Ground-state bootstrap of a circuit of five Josephson junctions on three islands

Superconducting islands 1, 2 and 3 and the ground, 0, are joined by the junctions 1–0, 1–2, 1–3, 2–3 and 3–0 (area 2). A junction of the default area, 1, has capacitance C and Josephson energy 1, in units of e²/2C. A further capacitance 2C joins each of 1–2 and 2–3. H = 4nᵀc⁻¹n + V, where c is the capacitance matrix in units of C, nⱼ = −i ∂/∂φⱼ counts Cooper pairs, with no cut-off, and
  V = −cos φ₁ − 2 cos φ₃ − cos(φ₁ − φ₃) − cos(φ₁ − φ₂) − cos(φ₂ − φ₃).
Bound the ground energy E₀ on both sides.

Bounds, including derived ones, are rounded outwards (lower ones down, upper ones up). Gaps and growth factors come from the printed numbers.

Here c = [5, −3, −1; −3, 6, −3; −1, −3, 6], so the charging energy is (108n₁² + 168n₁n₂ + 120n₁n₃ + 116n₂² + 144n₂n₃ + 84n₃²)/57. The ground state is invariant under (φ₁, φ₂, φ₃) → (−φ₁, −φ₂, −φ₃). For an angle θ, write i[H, θ] = 2κm with [θ, m] = i, and V′ = i[m, V]. The stationarity of m sin tθ is the recursion 2κt⟨m cos tθ m⟩ = ⟨V′ sin tθ⟩ − ½κt³⟨cos tθ⟩. For instance, at t = 1:
  θ = φ₁: κ = 36/19, m = (9n₁ + 7n₂ + 5n₃)/9, V′ = (9 sin φ₁ + 10 sin φ₃ + 4 sin(φ₁ − φ₃) + 2 sin(φ₁ − φ₂) + 2 sin(φ₂ − φ₃))/9
    ⟨m cos θ m⟩ = (171 − 324⟨cos φ₁⟩ + 38⟨cos φ₂⟩ + 76⟨cos φ₃⟩ − 171⟨cos 2φ₁⟩ − 190⟨cos(φ₁ + φ₃)⟩ + 190⟨cos(φ₁ − φ₃)⟩ − 76⟨cos(2φ₁ − φ₃)⟩ − 38⟨cos(2φ₁ − φ₂)⟩ − 38⟨cos(φ₁ + φ₂ − φ₃)⟩ + 38⟨cos(φ₁ − φ₂ + φ₃)⟩)/1296
  θ = φ₁ − φ₃: κ = 24/19, m = (4n₁ + n₂ − 2n₃)/6, V′ = (4 sin φ₁ − 4 sin φ₃ + 6 sin(φ₁ − φ₃) + 3 sin(φ₁ − φ₂) + 3 sin(φ₂ − φ₃))/6
    ⟨m cos θ m⟩ = (114 + 76⟨cos φ₁⟩ + 76⟨cos φ₃⟩ − 144⟨cos(φ₁ − φ₃)⟩ + 57⟨cos(φ₁ − φ₂)⟩ + 57⟨cos(φ₂ − φ₃)⟩ − 76⟨cos(2φ₁ − φ₃)⟩ − 76⟨cos(φ₁ − 2φ₃)⟩ − 114⟨cos(2φ₁ − 2φ₃)⟩ − 57⟨cos(2φ₁ − φ₂ − φ₃)⟩ − 57⟨cos(φ₁ + φ₂ − 2φ₃)⟩)/576

For a real periodic F, H is the local energy ε = (H exp F)/exp F plus a positive form in the operators ∂ⱼ − ∂ⱼF. Take
  F = 0.3 cos φ₁ + 0.6 cos φ₃ + 0.4 cos(φ₁ − φ₃) + 0.5 cos(φ₁ − φ₂) + 0.5 cos(φ₂ − φ₃)
  ∂₁F = −0.3 sin φ₁ − 0.4 sin(φ₁ − φ₃) − 0.5 sin(φ₁ − φ₂)
  ∂₂F = 0.5 sin(φ₁ − φ₂) − 0.5 sin(φ₂ − φ₃)
  ∂₃F = −0.6 sin φ₃ + 0.4 sin(φ₁ − φ₃) + 0.5 sin(φ₂ − φ₃)
  ε = (−1987 − 1518 cos φ₁ − 360 cos φ₂ − 3468 cos φ₃ + 243 cos 2φ₁ + 540 cos(φ₁ + φ₃) − 2200 cos(φ₁ − φ₃) − 1810 cos(φ₁ − φ₂) − 1810 cos(φ₂ − φ₃) + 756 cos 2φ₃ + 288 cos(2φ₁ − φ₃) + 180 cos(2φ₁ − φ₂) + 180 cos(φ₁ + φ₂ − φ₃) + 288 cos(φ₁ − 2φ₃) − 360 cos(φ₁ − φ₂ + φ₃) + 180 cos(φ₁ − φ₂ − φ₃) + 180 cos(φ₂ − 2φ₃) + 288 cos(2φ₁ − 2φ₃) + 360 cos(2φ₁ − φ₂ − φ₃) + 350 cos(2φ₁ − 2φ₂) + 360 cos(φ₁ + φ₂ − 2φ₃) + 250 cos(φ₁ − 2φ₂ + φ₃) + 350 cos(2φ₂ − 2φ₃))/2850
A sum of squares proves ε ≥ −3.32, so E₀ ≥ −3.32.

At level L, an operator O combines products of up to L of V's exponentials, and of up to L − 1 with one nⱼ. Every state has ⟨O†O⟩ ≥ 0, and the ground state is stationary and has ⟨O†[H, O]⟩ ≥ 0 too. The least and greatest ⟨H⟩ that they allow bound E₀, by exactly checked semidefinite duals. The gap is from the lower bound to the best trial energy, relative to the energy gained from V, −E₀ ≈ 2.87.

L | operators | lower, from ⟨O†O⟩ alone | lower | upper | gap | seconds
1 | 14 | −3.23 | −3.15 | none | 0.098 | 0.1
2 | 78 | −2.901 | −2.8761 | −1.87 | 0.0028 | 15

Trial states give E₀ ≤ −1.89 (a product state) and E₀ ≤ −2.8681 (all |nⱼ| ≤ 9). With constraints left out at level 2:

restriction | lower | distance from the best trial energy grows by
no product of two exponentials | −2.916 | ×6.0
no new operator uses φ₁ | −2.881 | ×1.6
no new operator uses φ₂ − φ₃ | −2.883 | ×1.9

The constraints bound other means too. The last two columns are uncertified.

mean of | certified at level 2, with ⟨H⟩ ≤ the trial energy | an optimum of ⟨O†O⟩ ≥ 0 at level 1 | product state
cos φ₁ | [0.638, 0.658] | 0.66 | 0.65
cos(φ₁ − φ₂) | [0.714, 0.731] | 0.73 | 0.34
cos(φ₁ − φ₃) | [0.716, 0.730] | 0.73 | 0.49
cos(φ₂ − φ₃) | [0.714, 0.731] | 0.73 | 0.39

O = sin(φ₁ − φ₂) − sin(φ₂ − φ₃) has zero mean, ⟨O[H, O]⟩ ≤ 1.659 and ⟨O²⟩ ≥ 1.045, so E₁ − E₀ ≤ 1.588 (diagonalization gives 1.392). With a flux phase of π on junction 2–3 instead, level 2 and a trial state put E₀ in [−1.9377, −1.9328], higher by at least 0.930. Second-order perturbation theory gives −3.035, which is provably too low. The harmonic approximation min V + ½Σω, with min V ≈ −6 and ω ≈ 1.63, 2.34, 2.83, gives −2.6, which is provably too high.